An electron and a repulsive charge in a hard sphere with an electric field and a magnetic field

In atomic units and without spin, H = ½(p + A)² + 1/r + 6z, with A = 2(−y, x, 0), in the continuum ball r < 1, with ψ = 0 at its wall. Enclose E, the lowest level with L_z = −1. Levels are counted within that sector.

Bounds are rounded outwards (lower ones and floors down, upper ones up). Gaps come from the printed numbers.

Split off U = 6z + 2(x² + y²), which is at least −6 in the ball. The rest, including 2L_z, separates, and local energies bound its first levels:
level | orbital | at least | with U = −6
1 | 2p | 9.92 | 3.92
2 | 3d | 16.23 | 10.23
3 | 4f | 23.92 | 17.92

Try f = r(1 − r)Y(1, −1), where Y(ℓ, m) are normalized spherical harmonics with Condon–Shortley signs.
  zY(1, −1) = r[(√5/5)Y(2, −1)], and ⟨r⟩ = 5/8.
  (x² + y²)Y(1, −1) = r²[(4/5)Y(1, −1) − (2√14/35)Y(3, −1)], and ⟨r²⟩ = 5/12.
With ⟨½p²⟩ = 21/2 and ⟨1/r⟩ = 7/4, E ≤ 10.5 + 1.75 − 2 + 2/3 ≤ 10.92, and the variance is 33.24. Temple's bound E ≥ ⟨H⟩ − variance/(ρ − ⟨H⟩) needs a floor ρ under level 2 but above ⟨H⟩, and 10.23 is too low.

To raise it, replace U by sU − 6(1 − s), so that every level rises with s. A floor ρ for one level then stays valid at larger s. There, each negative root of (H − ρ)v = μ(H − ρ)²v in a basis gives a floor ρ + 1/μ for one of the levels below (Lehmann). With 105 polynomials, and each s chosen beforehand from their Ritz values:
s | floor used | new floors, from level 1 | seconds, given the matrices
1 | 17.92 for level 3 | 10.09, 16.67 | 0.005
With ρ = 16.67 as the floor for level 2, the single function f gives about 10.917 − 33.24/5.753, so E ≥ 5.1. Two orthogonal functions, each normalized, do better:
function | row of H | row of H² | coefficient
r(1 − r)Y(1, −1) | 10.917, 2.440 | 152.42, 209.10 | 15
r(1 − r)(r − 5/8)Y(1, −1) | 2.440, 33.583 | 209.10, 1659.73 | −2
That mixture has ⟨H⟩ ≈ 2444.257/229 ≈ 10.6736, ⟨H²⟩ ≈ 28387.42/229 ≈ 123.963 and variance 10.037, so 8.9 ≤ E ≤ 10.7.

Lehmann's lower bound is Temple's for the best mixture. Here it and Ritz's upper bound use polynomials in r, x, y and z that vanish at the wall, and Δ ≈ 6.58 is the distance to level 2.
degree | functions | Lehmann from 10.23 | Lehmann from 16.67 | Ritz | gap/Δ | seconds, given the matrices
2 | 1 | no bound | 5.1 | 11.0 | 0.90 | 0.003
3 | 3 | no bound | 9.0 | 10.4 | 0.21 | 0.003
4 | 6 | 1.9 | 10.030 | 10.110 | 0.012 | 0.003
5 | 10 | 9.0 | 10.0864 | 10.0961 | 0.0015 | 0.004
6 | 15 | 10.030 | 10.09441 | 10.09493 | 7.9e-5 | 0.004
8 | 28 | 10.09472 | 10.0948744 | 10.0948776 | 4.9e-7 | 0.004

The best function has ⟨z⟩ ≈ −0.144 (f has 0) and ⟨x² + y²⟩ ≈ 0.295 (f has 0.333), and its largest weights are 0.9330 on Y(1, −1), 0.0647 on Y(2, −1), 0.0022 on Y(3, −1), 4.4e-5 on Y(4, −1) and 6.1e-7 on Y(5, −1) (uncertified).

Scaling the applied fields:
factor | steps in s | level 2's floor before | after | lower | upper
0.1 | 0 | 17.43 | 17.43 | 11.7283 | 11.7284
0.3 | 1 | 15.83 | 17.67 | 11.3425 | 11.3426
0.7 | 1 | 12.63 | 17.05 | 10.6115 | 10.6116
1 | 1 | 10.23 | 16.67 | 10.0948 | 10.0949
1.3 | 2 | 7.83 | 16.37 | 9.5998 | 9.5999